Testing a bound from the variance for a well with exponential walls

(a) A particle on the line has H = −d²/dx² + V with V = (1/10)e^(−3x) + (1/2)e^(2x) (ħ²/2m = 1). E₀ is its lowest energy. Put y = e^(−x) > 0, so that y′ = −y and V = y³/10 + 1/(2y²). The state ψ = φ = y^(5/2) e^(−3y/2) has mean energy η and variance σ². Let C = η − σ. Prove or refute the claim E₀ ≥ C.
(b) A particle on the line has H = −d²/dx² + V with V = e^(−3x) + (1/2)e^(2x) (ħ²/2m = 1). Put y = e^(−x) > 0, so that y′ = −y and V = y³ + 1/(2y²). The state ψ = φ = y³ e^(−3y) has mean energy η and variance σ². The rest is as in (a).

Bounds are rounded outwards (lower ones down, upper ones up), energy variances are rounded up, and in the proof C is rounded towards E₀. Gaps and percentages come from the rounded numbers as printed.

(a) For ψ = φ = y^(5/2) e^(−3y/2), (H + 25/4)ψ = (y³/10 − 9y²/4 + 9y + 1/(2y²))φ. Averaging over the normalized φ², ⟨yⁿ⁺¹⟩/⟨yⁿ⟩ = (n + 5)/3, so ⟨1/y⁴⟩ = 27/8, ⟨1/y²⟩ = 3/4, ⟨1/y⟩ = 3/4, ⟨y⟩ = 5/3, ⟨y²⟩ = 10/3, ⟨y³⟩ = 70/9, ⟨y⁴⟩ = 560/27, ⟨y⁵⟩ = 560/9 and ⟨y⁶⟩ = 5600/27. Then
  (ψ, (H + 25/4)ψ) = ⟨y³/10 − 9y²/4 + 9y + 1/(2y²)⟩ = 7/9 − 15/2 + 15 + 3/8 = 623/72
  ‖(H + 25/4)ψ‖² = ⟨y⁶/100 − 9y⁵/20 + 549y⁴/80 − 81y³/2 + 81y² + y/10 − 9/4 + 9/y + 1/(4y⁴)⟩ = 56/27 − 28 + 427/3 − 315 + 270 + 1/6 − 9/4 + 27/4 + 27/32 = 66457/864
so η = −25/4 + 623/72 = 173/72 and σ² = 66457/864 − (623/72)² < 2.05. Exactly, σ² = 10613/5184, so C = 173/72 − √(10613/5184) < 0.98. Some point of the spectrum lies within σ of η, but it need not be the lowest.

For real W(x), integrating ‖ψ′ + Wψ‖² by parts gives H = A†A + U, with A = d/dx + W and U = V + W′ − W². As A†A ≥ 0, E₀ ≥ inf U, and a number lies under U if the difference can be written with no negative term. With W = by + a/y, U = y³/10 − b²y² − by − 2ab + a/y + (1/2 − a²)/y², and inf U is largest near a = 0.707 and b = −0.581. For W = 2/(3y) − 2y/3,
  W′ = 2y/3 + 2/(3y) and W² = 4y²/9 − 8/9 + 4/(9y²)
  U = y³/10 − 4y²/9 + 2y/3 + 8/9 + 2/(3y) + 1/(18y²)
  y²(U − 3/2) = y⁵/10 − 4y⁴/9 + 2y³/3 − 11y²/18 + 2y/3 + 1/18 = (1/10)y³(y − 20/9)² + (14/81)y(y − 99/56)² + 85y/672 + 1/18 ≥ 0
so E₀ ≥ 3/2 = 1.5. That exceeds C, so the claim is true here.

Upper bound. The mean energy of any trial state is at least E₀. Take ψ = φ = y² e^(−3y/2), so that ψ′/φ = 3y/2 − 2. Averaging over the normalized φ², ⟨yⁿ⁺¹⟩/⟨yⁿ⟩ = (n + 4)/3, so ⟨1/y²⟩ = 3/2, ⟨y⟩ = 4/3, ⟨y²⟩ = 20/9 and ⟨y³⟩ = 40/9. Then
  kinetic = ⟨9y²/4 − 6y + 4⟩ = 5 − 8 + 4 = 1
  potential = ⟨y³/10 + 1/(2y²)⟩ = 4/9 + 3/4 = 43/36
and E₀ ≤ 1 + 43/36 = 79/36 < 2.20.

So 1.50 ≤ E₀ ≤ 2.20, a gap of 45% of the zero-point energy (1.54). Numerically (uncertified) E₀ ≈ 2.058. On the same scale the lower bound misses it by 36%, and the upper by 9.2%. C ≈ 0.972 lies below the numerical E₀ by 71% of that scale. The next level is near 5.57, against η ≈ 2.40.

(b) For ψ = φ = y³ e^(−3y), (H + 9)ψ = (y³ − 9y² + 21y + 1/(2y²))φ. Averaging over the normalized φ², ⟨yⁿ⁺¹⟩/⟨yⁿ⟩ = (n + 6)/6, so ⟨1/y⁴⟩ = 54/5, ⟨1/y²⟩ = 9/5, ⟨1/y⟩ = 6/5, ⟨y⟩ = 1, ⟨y²⟩ = 7/6, ⟨y³⟩ = 14/9, ⟨y⁴⟩ = 7/3, ⟨y⁵⟩ = 35/9 and ⟨y⁶⟩ = 385/54. Then
  (ψ, (H + 9)ψ) = ⟨y³ − 9y² + 21y + 1/(2y²)⟩ = 14/9 − 21/2 + 21 + 9/10 = 583/45
  ‖(H + 9)ψ‖² = ⟨y⁶ − 18y⁵ + 123y⁴ − 378y³ + 441y² + y − 9 + 21/y + 1/(4y⁴)⟩ = 385/54 − 70 + 287 − 588 + 1029/2 + 1 − 9 + 126/5 + 27/10 = 46043/270
so η = −9 + 583/45 = 178/45 and σ² = 46043/270 − (583/45)² < 2.69. Exactly, σ² = 10867/4050, so C = 178/45 − √(10867/4050) < 2.32.

With W = by + a/y, U = y³ − b²y² − by − 2ab + a/y + (1/2 − a²)/y², and inf U is largest near a = 0.707 and b = −1.31. For W = 2/(3y) − 4y/3,
  W′ = 4y/3 + 2/(3y) and W² = 16y²/9 − 16/9 + 4/(9y²)
  U = y³ − 16y²/9 + 4y/3 + 16/9 + 2/(3y) + 1/(18y²)
  y²(U − 55/18) = y⁵ − 16y⁴/9 + 4y³/3 − 23y²/18 + 2y/3 + 1/18 = (y − 1)²(y³ + 2y²/9 + 7y/9 + 1/18) ≥ 0
so E₀ ≥ 55/18 > 3.05. That exceeds C, so the claim is true here.

Upper bound. Take ψ = φ = y³ e^(−7y/2), so that ψ′/φ = 7y/2 − 3. Averaging over the normalized φ², ⟨yⁿ⁺¹⟩/⟨yⁿ⟩ = (n + 6)/7, so ⟨1/y²⟩ = 49/20, ⟨y⟩ = 6/7, ⟨y²⟩ = 6/7 and ⟨y³⟩ = 48/49. Then
  kinetic = ⟨49y²/4 − 21y + 9⟩ = 21/2 − 18 + 9 = 3/2
  potential = ⟨y³ + 1/(2y²)⟩ = 48/49 + 49/40 = 4321/1960
and E₀ ≤ 3/2 + 4321/1960 = 7261/1960 < 3.71.

So 3.05 ≤ E₀ ≤ 3.71, a gap of 29% of the zero-point energy (2.29). Numerically (uncertified) E₀ ≈ 3.579. On the same scale the lower bound misses it by 23%, and the upper by 5.7%. C ≈ 2.318 lies below the numerical E₀ by 55% of that scale. The next level is near 8.63, against η ≈ 3.96.